The saturation field of a spin-(½, 3/2, 3/2) Heisenberg strip with three sites, two triangles and one square per cell

Each cell n ∈ ℤ has spins aₙ, bₙ and cₙ of lengths ½, 3/2 and 3/2 (ħ = 1), and

H = H₀ − h Sᶻ_total, with H₀ = Σₙ [aₙ·bₙ + aₙ·cₙ + bₙ·aₙ₊₁ + cₙ·aₙ₊₁ + bₙ·bₙ₊₁ + cₙ·cₙ₊₁].

Bracket h_sat, the least h at which the polarized state is a ground state.

Upper bounds are rounded up, after adding a tiny safety margin.

The polarized state has ⟨H₀⟩ = 4 × 3/4 + 2 × 9/4 = 7.5 per cell. A magnon (one spin lowered by a step) of momentum k costs an eigenvalue of h + T, where the Hermitian matrix T has

T_aa = −6, T_bb = −4 + 3 cos k, T_cc = −4 + 3 cos k, T_ab = 0.5√3 (1 + e^(−ik)), T_ac = 0.5√3 (1 + e^(−ik)), T_bc = 0.

With u = cos k, det(h + T) = (h − 7)(h + 3u − 4)(h + 3u − 3). The largest root in h is the same at every k (a flat band). Below it a magnon lowers the energy, so h_sat ≥ h₁ = 7.

For each spin let ν = s − Sᶻ and β = S⁺/√(2s). Then, summing the quadratic form over sites, H = const + β†(h + T)β + V, with

V = Σₙ [ν(aₙ)ν(bₙ) + ν(aₙ)ν(cₙ) + ν(bₙ)ν(aₙ₊₁) + ν(cₙ)ν(aₙ₊₁) + ν(bₙ)ν(bₙ₊₁) + ν(cₙ)ν(cₙ₊₁) + (h − 4) ν(bₙ)(ν(bₙ) − 1)/3 + (h − 4) ν(cₙ)(ν(cₙ) − 1)/3].

Every part is nonnegative at h₁, so h_sat = h₁ exactly.

For comparison, H is the sum of the translates of

K = a₂·b₂ + a₂·c₂ + b₁·a₂ + c₁·a₂ + b₁·b₂ + c₁·c₂ − h[aᶻ₂ + (1/2) (bᶻ₁ + bᶻ₂ + cᶻ₁ + cᶻ₂)],

whose polarized state lies below all its states with 1, 2, 3 and 4 magnons beyond h ≈ 7.00000, 7.00000, 6.333 and 6.000 respectively (no larger number needs more than the highest of these), so h_sat ≤ 7.00001.

With coupling g on cₙ·cₙ₊₁, the cluster a₁…a₃ confirms each h₁ as h_sat to 0.00001:

g | h₁ | reached at
−1 | 7 | k = 0
0.25 | 7 | k = 0
0.5 | 7 | k = 0
1.5 | 10 | k = π
2 | 13 | k = π
3 | 19 | k = π